The saturation field of a spin-(3/2, ½) Heisenberg strip with two sites, two triangles and four squares per cell

Each cell n ∈ ℤ has spins aₙ and bₙ of lengths 3/2 and ½ (ħ = 1), and

H = H₀ − h Sᶻ_total, with H₀ = Σₙ [aₙ·bₙ + bₙ·aₙ₊₂ + aₙ·aₙ₊₁ + aₙ·aₙ₊₂ + bₙ·bₙ₊₁].

Bracket h_sat, the least h at which the polarized state is a ground state.

Upper bounds are rounded up.

The polarized state has ⟨H₀⟩ = 2 × 3/4 + 2 × 9/4 + 1/4 = 6.25 per cell. A magnon (one spin lowered by a step) of momentum k costs an eigenvalue of h + T, where the Hermitian matrix T has

T_aa = −7 + 3 cos k + 3 cos 2k, T_bb = −4 + cos k, T_ab = 0.5√3 (1 + e^(−2ik)).

With u = cos k, det(h + T) = h² + 6u²h + 4uh − 14h + 6u³ − 24u² − 22u + 40. This is h(h − 4) at k = 0 and (h − 8)(h − 4) at k = π. Over all k, the largest root in h occurs at k ≈ 0.588π. Below it a magnon lowers the energy, so h_sat ≥ h₁ ≈ 10.408269.

For each spin let ν = s − Sᶻ and β = S⁺/√(2s). Then, summing the quadratic form over sites, H = const + β†(h + T)β + V, with

V = Σₙ [ν(aₙ)ν(bₙ) + ν(bₙ)ν(aₙ₊₂) + ν(aₙ)ν(aₙ₊₁) + ν(aₙ)ν(aₙ₊₂) + ν(bₙ)ν(bₙ₊₁) + (h − 7) ν(aₙ)(ν(aₙ) − 1)/3].

Every part is nonnegative at h₁, so h_sat = h₁ exactly.

For comparison, H is the sum of the translates of

K = (1/2) (a₁·b₁ + a₂·b₂ + a₁·a₂ + a₂·a₃) + b₁·a₃ + a₁·a₃ + b₁·b₂ − h[(1/3) (aᶻ₁ + aᶻ₂ + aᶻ₃) + (1/2) (bᶻ₁ + bᶻ₂)],

whose polarized state lies below all its states with 1, 2, 3 and 4 magnons beyond h ≈ 12.5124, 11.036, 9.599 and 7.814 respectively (no larger number needs more than the highest of these), so h_sat ≤ 12.513. Adding to K the best terms that cancel between translates gives 10.40827.

With coupling g on bₙ·bₙ₊₁, the cluster b₁…a₄ confirms each h₁ as h_sat to 0.00001:

g | h₁ | reached at
−1 | 10.3980 | k ≈ 0.585π
0.25 | 10.4035 | k ≈ 0.587π
0.5 | 10.4049 | k ≈ 0.587π
1.5 | 10.4125 | k ≈ 0.589π
2 | 10.4180 | k ≈ 0.591π
3 | 10.4364 | k ≈ 0.596π